Bounds on the spin states of a dimer of face-sharing t₂g ions with two electrons

The cluster has six orbitals and two electrons, with model parameters in eV:
- ions A and B: orbitals a, e and e′ at ε = 0, with a raised by 1; U = 3, J = 0.7
Each atom has Σ εᵢnᵢ + U Σ nᵢ↑nᵢ↓, plus Kanamori's (U − 5J/2)nᵢnⱼ − 2J Sᵢ·Sⱼ + J(c†ᵢ↑c†ᵢ↓cⱼ↓cⱼ↑ + h.c.) for each pair of its orbitals. The hopping −t Σσ (c†ᵢσ cⱼσ + h.c.) has t = 0.8 for A(a)–B(a); t = −0.2 for A(e)–B(e) and A(e′)–B(e′).

E(S) is this finite model's lowest energy with total spin S. Which spin is lowest, and how much of the Hilbert space does a proof need?

Bounds are rounded outwards (lower ones down, upper ones up, after a tiny safety margin that can shift even round values). Unless stated otherwise, differences and percentages come from the printed numbers, and those marked ≤ are rounded up.

Write n(s) for an atom with n electrons and spin s. The atomic multiplets used below are
- A and B: 0(0) at 0; 1(1/2) at 0; 2(1) at 0.9; 2(0) at 2.3

Sort the states of spin S into classes by the multiplet on each atom, merging classes that differ by a symmetry of the bond pattern. If a state's parts have lengths xₖ, then ⟨H⟩ ≥ Σ fₖxₖ² − 2Σ τₖₗxₖxₗ, where fₖ is class k's atomic energy and τₖₗ, for l < k, is the norm of the hopping between two classes. So this comparison matrix's lowest eigenvalue bounds E(S) from below. H also conserves the parity of the electron count in each of {A(a), B(a)}, {A(e), B(e)} and {A(e′), B(e′)}, so each parity sector can have its own matrix, and E(S) is at least the least of their bounds. Numerically a lowest state lies in (even, odd, odd) for S = 0 and 1. There the matrix has two classes for S = 0 and two classes for S = 1.

class | A B | f | τ to earlier rows, S = 0 | τ to earlier rows, S = 1 | x² at the bound, S = 1 | true weight
1 | 1(1/2) 1(1/2) | 0 | – | – | 0.874 | 0.874
2 | 2(1) 0(0) | 0.9 | no such state | 0.400 to 1 | 0.126 | 0.126
3 | 2(0) 0(0) | 2.3 | 0.400 to 1 | no such state | – | –

With their entries unrounded, the matrices' lowest eigenvalues are at least −0.0676 and −0.1521. Next, keep all states below a cut in f. Alone they give an upper bound. Keeping their coupling to the rest, whose own block is replaced by floors from its comparison matrix, gives a lower bound. For S = 1 the cuts keep 6 and 15 of 15 states. The last row is a verified diagonalization, and the others took 0.06 s in all.

method | E(0) | E(1)
classes by charge alone | ≥ −0.821 | ≥ −0.647
classes by multiplet | ≥ −0.121 | ≥ −0.153
classes by multiplet and parity | ≥ −0.121 | ≥ −0.153
cut at 1 eV | [−0.121, 0.001] | [−0.153, −0.152]
cut at 3 eV | [−0.068, −0.067] | [−0.153, −0.152]
all states | [−0.0676, −0.0675] | [−0.1521, −0.1520]

For S = 1 the multiplet bound in the sector shown is tight to 10⁻⁶ eV before rounding. The ground state is a triplet, and the singlet is 84.4 to 84.6 meV higher. Given its upper bound, the rows down to classes by multiplet already exclude the other spin shown.

With every hopping scaled, the bound by multiplet and parity and a numerical eigenvector give these brackets.

factor | E(0) | E(1) | width/|E(1)|
0.25 | [−0.0073, −0.0043] | [−0.01098, −0.01097] | ≤0.10%
0.5 | [−0.030, −0.017] | [−0.04245, −0.04244] | ≤0.03%
1.5 | [−0.300, −0.147] | [−0.30001, −0.29999] | ≤0.01%
2 | [−0.645, −0.250] | [−0.60001, −0.59999] | ≤0.01%